The Hartree–Fock weight in thiazolo[5,4-d]thiazole, from energy moments

Thiazolo[5,4-d]thiazole, C₄H₂N₂S₂, has the SMILES c1nc2scnc2s1, whose order numbers its heavy atoms. It is held planar, with these (y, z) in Å and their images under (y, z) → (−y, −z): C1 (−0.23, 2.16), N2 (−1.23, 1.31), C3 (−0.69, 0.05), S4 (−1.36, −1.51). Hydrogens lie on the outer bisectors, with C–H = 1.09 Å. Ĥ is the Coulomb Hamiltonian of 10 π electrons (62 more are frozen) in 8 orbitals: π₁² π₂² π₃² π₄² π₅² of Hartree–Fock (RHF) in cc-pVDZ, and the 3 virtual π combinations closest to the STO-3G space. Its rounded integrals define a finite-basis problem, not the continuum one. Energies are in mEh, with totals counted from E(RHF) = −1056.576 Eh. The Fock levels are π₁ −616 (20% each on C3 and C7), π₂ −520 (20% each on C1 and C5), π₃ −441 (30% each on S4 and S8), π₄ −364 (31% each on S4 and S8), π₅ −325 (25% each on C3 and C7), π₆ 164 (25% each on C1 and C5), π₇ 254 (21% each on C1 and C5) and π₈ 332 (30% each on C3 and C7). Percentages are uncertified weights of orbitals on atoms and, below, of vectors in excitations i → a of the RHF determinant (only the largest are listed).

ψ is the lowest of 600 ¹Ag states (in C₂h), with energy E₀. Bound w = |⟨Φ|ψ⟩|², for the RHF determinant Φ, from its Lanczos coefficients a_k (diagonal) and b_k, which encode its energy moments, and a sharp floor under the second level. Bounds are rounded outwards. Widths are taken from the printed bounds; other table entries, intermediate steps and diagnostics use unrounded values.

As exceptions, (V/D)², the share of the variance and the share of the slack come from the printed numbers.

The second ¹Ag level (45% π₅ → π₇), rounded down, is β = 225. A verified Cholesky factorization of Ĥ − β plus a rank-one term proves that only ψ lies below it (this step needs the whole matrix, and is not timed below). So w is Φ's whole weight below 225. These are the heaviest excitations in ψ, each with the norm V and mean energy D of its part of ĤΦ, and the first-order weight (V/D)² (all uncertified):
excitation | coupling V | energy D | (V/D)² | weight in ψ
π₅² → π₆² | 58 | 568 | 0.010 | 0.012
π₂ π₅ → π₆ π₇ | 66 | 942 | 0.0049 | 0.011
π₁ π₅ → π₆ π₈ | 61 | 1025 | 0.0035 | 0.0067
π₄ π₅ → π₆ π₈ | 60 | 825 | 0.0053 | 0.0052
π₂ π₄ → π₇ π₈ | 54 | 1165 | 0.0021 | 0.0040

Their V² make up 29% of the variance, b₁² = 249.33². With a₁ = 0, Cantelli's inequality gives w ≥ 225²/(225² + 249.33²) ≈ 0.448. Next, a₂ = 862.76, so the Ritz values are 431.38 ∓ √(431.38² + 249.33²) = −66.87 and 929.63. As E₀ is below the first, averaging (Ĥ − 929.63)² in Φ gives w ≤ (249.33² + 929.63²)/996.50² ≈ 0.933 (Gauss). For the other side, the pivots of the Lanczos matrix minus β start from d₁ = −225, with d₂ = 862.76 − 225 + 249.33²/225 = 914.1. Closing the chain with a* = β + b₂²/d₂ = 225 + 380.10²/914.1 = 383.1 makes β an eigenvalue, with the levels −94.9, 225 and 1115.7 (Gauss–Radau) and the lowest eigenvector (1, −0.3805, 0.3026). No spectrum with these moments has less weight below β (Chebyshev–Markov–Stieltjes), so w ≥ 1/(1 + 0.3805² + 0.3026²) ≈ 0.808.

Repeating this for 8 steps (1 ms to find a_k and b_k), the lowest levels also enclose E₀ (Lehmann, Ritz). The last column uses the uncertified w = 0.90582:
k | a_k | b_k | d_k | a* | E₀ ≥ | E₀ ≤ | w ≥ | w ≤ | width/(1 − w)
1 | 0 | 249 | −225 | −51 | −276.3 | 0 | 0.448 | 1 | 5.9
2 | 863 | 380 | 914 | 383 | −94.9 | −66.8 | 0.808 | 0.933 | 1.3
3 | 1443 | 601 | 1060 | 566 | −78.6 | −73.8 | 0.886 | 0.915 | 0.31
4 | 1552 | 787 | 986 | 854 | −76.5 | −75.2 | 0.8997 | 0.9092 | 0.10
5 | 1957 | 818 | 1103 | 831 | −75.93 | −75.59 | 0.9039 | 0.9071 | 0.034
6 | 1884 | 773 | 1053 | 793 | −75.785 | −75.699 | 0.90533 | 0.90624 | 0.0097
7 | 1686 | 796 | 893 | 935 | −75.755 | −75.729 | 0.90566 | 0.90598 | 0.0034
8 | 1891 | 903 | 955 | 1079 | −75.7463 | −75.7381 | 0.90576 | 0.90588 | 0.0013

At k = 3, 68% of the slack is in the lower bound, whose spectrum puts 0.047 at 225. The true second level has 5.8×10⁻⁵, and the heaviest excited levels have 0.015 at 460 (36% π₅² → π₆²), 0.0079 at 686 (13% π₄ π₅ → π₆ π₈) and 0.0094 at 862 (8.6% π₂ π₃ → π₆ π₈), uncertified. Lowering β to 75 or −16 would leave w ≥ 0.829 or 0.578. Knowing E₀ = −75.74 would give Eckart's w ≥ 225/300.74 ≈ 0.748, and Gordon's w ≤ 1/(1 + (75.74/249.33)²) ≈ 0.916, and then [0.889, 0.909] at k = 2, [0.9030, 0.9065] at k = 3 and [0.90507, 0.90601] at k = 4.